Moment bounds for two spin-3/2 ions bridged by a radical ligand

The cluster has seven orbitals and seven electrons, with model parameters in eV:
- ions A and B: orbitals d₁, d₂ and d₃ at ε = −12.5; U = 6, J = 1
- ligand L: orbital π at ε = −0.5; U = 3
Each atom has Σ εᵢnᵢ + U Σ nᵢ↑nᵢ↓, plus Kanamori's (U − 5J/2)nᵢnⱼ − 2J Sᵢ·Sⱼ + J(c†ᵢ↑c†ᵢ↓cⱼ↓cⱼ↑ + h.c.) for each pair of its orbitals. The hopping −t Σσ (c†ᵢσ cⱼσ + h.c.) has t = 0.5 for A(d₁)–L(π) and B(d₁)–L(π); t = 0.3 for A(d₁)–B(d₁).

E(S) is this finite model's lowest energy with total spin S, measured from −57.5 eV, the rounded minimum without hopping. Do high-degree operators on single atoms or bilinears between atoms give the better lower bound?

Bounds are rounded outwards (lower ones down, upper ones up, after a tiny safety margin that can shift even round values). Gaps and percentages come from the printed numbers, and those marked ≤ are rounded up.

Writing n(s) for n electrons with spin s, the interacting atoms have these lowest energies at and near their fillings:
- A and B: 2(0) at −20; 2(1) at −22; 3(1/2) at −25.5; 3(3/2) at −28.5; 4(0) at −25; 4(1) at −27
- L: 0(0) at 0; 1(1/2) at −0.5; 2(0) at 2

Without hopping, a lowest state has 3(3/2) on A, 1(1/2) on L and 3(3/2) on B, at −28.5 − 0.5 − 28.5. With it, numerical eigenvectors give E(1/2) ≤ −0.26654, E(3/2) ≤ −0.31406, E(5/2) ≤ −0.36037 and E(7/2) ≤ 0.0001. For certified lower bounds we minimize ⟨H⟩ over symmetric moments that make ⟨X†Y⟩ positive semidefinite for X and Y in one list for the whole cluster, in a state annihilated by Σnᵢ − 7, by the total Sᶻ − S and S⁺, and by operators that lead to an impossible sector. The list always has 1, c, c† and the bilinears within each atom.

One route adds the bilinears between atoms, which gives the D, Q and G conditions. The other makes each interacting atom's density matrix positive, and adds the spin-½ parts of its cubic operators c†cc and quintic ones c†c†ccc, with adjoints, in which just one orbital, a hopping one, appears an odd number of times. For example, with A's orbitals numbered in order, the commutator of c₁↑ with that atom's energy is −12.5c₁↑ + 6n₁↓c₁↑ + 3n₂↑c₁↑ + 4n₂↓c₁↑ − S⁻₂c₁↓ + c†₁↓c₂↓c₂↑ + 3n₃↑c₁↑ + 4n₃↓c₁↑ − S⁻₃c₁↓ + c†₁↓c₃↓c₃↑. Spin dressing adds Sᶻc↑ + S⁻c↓, with an ion's spin and another atom's hopping electron.

constraints | moments for each S | seconds | E(1/2) ≥ | E(3/2) ≥ | E(5/2) ≥ | gap/|E(5/2)|
atomic density matrices | 90, 90, 90 | 0.4 | −1.415 | −1.415 | −1.001 | 178%
those + cubic | 136, 136, 136 | 0.8 | −0.445 | −0.439 | −0.3682 | 2.2%
those + cubic + quintic | 386, 386, 386 | 3.9 | −0.440 | −0.436 | −0.3675 | 2.0%
DQG | 96, 96, 96 | 0.7 | −0.3286 | −0.3629 | −0.36038 | ≤0.01%
DQG + atomic density matrices | 134, 134, 134 | 1.1 | −0.3257 | −0.3598 | −0.36038 | ≤0.01%
both routes | 412, 412, 412 | 4.9 | −0.3159 | −0.3471 | −0.36038 | ≤0.01%
both + spin dressing | 529, 529, 529 | 7.2 | −0.2852 | −0.3280 | −0.36038 | ≤0.01%

For the sextet, which hopping takes down to −0.360 eV, DQG ends within 0.01 meV, while the atomic route leaves 7.13 meV. The trial states put the quartet 46.31 meV above the sextet, and the table proves at least 32.37 meV. These are some uncertified optimal moments for S = 5/2, each rounded on its own, where a hop is Σσ (c†c + h.c.).

mean of | first row | with cubic | DQG | last row | trial state, symmetrized
electrons in A(d₁) | 1.000 | 1.063 | 1.062 | 1.062 | 1.062
electrons in A(d₂) | 1.000 | 1.000 | 1.000 | 1.000 | 1.000
electrons in L(π) | 1.000 | 0.874 | 0.876 | 0.876 | 0.876
spin squared on A | 3.679 | 3.622 | 3.626 | 3.626 | 3.626
hop A(d₁)–L(π) | 1.143 | 0.662 | 0.651 | 0.651 | 0.651
hop A(d₁)–B(d₁) | 0.000 | 0.136 | 0.124 | 0.124 | 0.124
spin product of A and B | 1.321 | 2.063 | 2.143 | 2.143 | 2.143

Scaling every hopping changes the comparison as follows.

S | factor | E(S) ≤ | with cubic | gap | DQG | gap
1/2 | 0.25 | −0.0174 | −0.0289 | 66% | −0.0229 | 32%
1/2 | 0.5 | −0.0690 | −0.1162 | 68% | −0.0890 | 29%
1/2 | 2 | −0.9570 | −1.464 | 53% | −1.105 | 15%
1/2 | 4 | −3.0217 | −3.974 | 32% | −3.231 | 6.9%
3/2 | 0.25 | −0.0202 | −0.0284 | 41% | −0.0248 | 23%
3/2 | 0.5 | −0.0808 | −0.1141 | 41% | −0.0973 | 20%
3/2 | 2 | −1.1085 | −1.452 | 31% | −1.2048 | 8.7%
3/2 | 4 | −3.3280 | −3.956 | 19% | −3.436 | 3.2%
5/2 | 0.25 | −0.022801 | −0.02329 | 2.1% | −0.022803 | ≤0.01%
5/2 | 0.5 | −0.092086 | −0.0938 | 1.9% | −0.092087 | ≤0.01%
5/2 | 2 | −1.25081 | −1.2726 | 1.7% | −1.25082 | ≤0.01%
5/2 | 4 | −3.60359 | −3.6440 | 1.1% | −3.60361 | ≤0.01%